Temple and Schur bounds for Cr₅ as a four-armed star

All 5 sites are Cr³⁺ (s = 3/2). H = Σ J Sᵢ·Sⱼ over 4 bonds (model values, cm⁻¹):
J = 6 on 1–2, 1–3, 1–4
J = 5 on 1–5
Bound E(S), the lowest energy of total spin S, and find the ground state's spin.

Bounds are rounded outwards (lower ones down, upper ones up), and the squared elements w and the terms of Schur's sum are rounded up. Errors and differences come from the printed numbers.

With S(…) summing spins, H is H₀ = 6 S₁·S(2,3,4,5) plus V = −S₁·S₅. If S(2,5), S(2,4,5) and S(2,3,4,5) have spins a, b and c, H₀ has Kambe's levels ε = −3 c(c+1) + 3 S(S+1) − 11.25. Also −S₁·S₅ ≥ −(3/2)×(3/2) = −2.25.

By Weyl, a sector's nth level is at least its nth ε − 2.25; ρ is this bound for n = 2. Its first Kambe state has ⟨H⟩ = η ≥ E, where each bond of V adds J × projection factors × the dot product of the groups it joins. V's squared elements w to other states follow from 6j symbols, and only nonzero ones are listed. Temple gives E ≥ η − Σw/(ρ − η) if η < ρ. The Schur complement gives E ≥ L if L < ρ and Σ w/(ε − 2.25 − L) ≤ η − L.

S = 9/2, 20 multiplets: (a, b, c) = (3, 9/2, 6) at ε = −63, (2, 7/2, 5) at −27, (3, 7/2, 5) at −27, (3, 9/2, 5) at −27, …
  η = −63 − 1×(1/4)×(−21/2) = −60.375, and ρ = −29.25.
  To (2, 7/2, 5) at −27: w < 0.9972
  To (3, 7/2, 5) at −27: w < 0.3324
  To (3, 9/2, 5) at −27: w < 0.1662
  Temple: E ≥ −60.375 − 1.4958/31.125 ≥ −60.4231.
  Schur: L = −60.423 works, as 0.9972/31.173 + 0.3324/31.173 + 0.1662/31.173 ≤ 0.03199 + 0.01067 + 0.00534 = 0.048 ≤ 0.048.

S = 7/2, 30 multiplets: (a, b, c) = (2, 7/2, 5) at ε = −54, (3, 7/2, 5) at −54, (3, 9/2, 5) at −54, (1, 5/2, 4) at −24, …
  η = −54 − 1×(1/5)×(−9) = −52.2. The lowest ε is degenerate, so Weyl's E ≥ −56.25 stands.

Diagonalization certifies −60.418947 ≤ E(9/2) ≤ −60.418946. Errors from that upper end, relative to η − E ≈ −60.375 + 60.418946 = 0.043946, with Schur and Ritz keeping the lowest Kambe states exactly:
  Weyl: ≥ −65.25 (10993%)
  Temple: ≥ −60.4231 (9.5%)
  1 state: ≥ −60.423 (9.2%), ≤ −60.375 (100%)
  4 states: ≥ −60.418950 (<0.01%), ≤ −60.418871 (0.17%)
Second-order perturbation theory, −60.375 − 0.9972/36 − 0.3324/36 − 0.1662/36 ≈ −60.4166, is too high by 5.3% of η − E.

For other spins Weyl gives E(5/2) ≥ −47.25 from (1, 5/2, 4), E(3/2) ≥ −38.25 from (0, 3/2, 3), E(11/2) ≥ −32.25 from (3, 9/2, 6), and no less for the rest. So S = 9/2 is lowest, by between −56.25 + 60.418946 = 4.168946 and −52.2 + 60.418947 = 8.218947 cm⁻¹.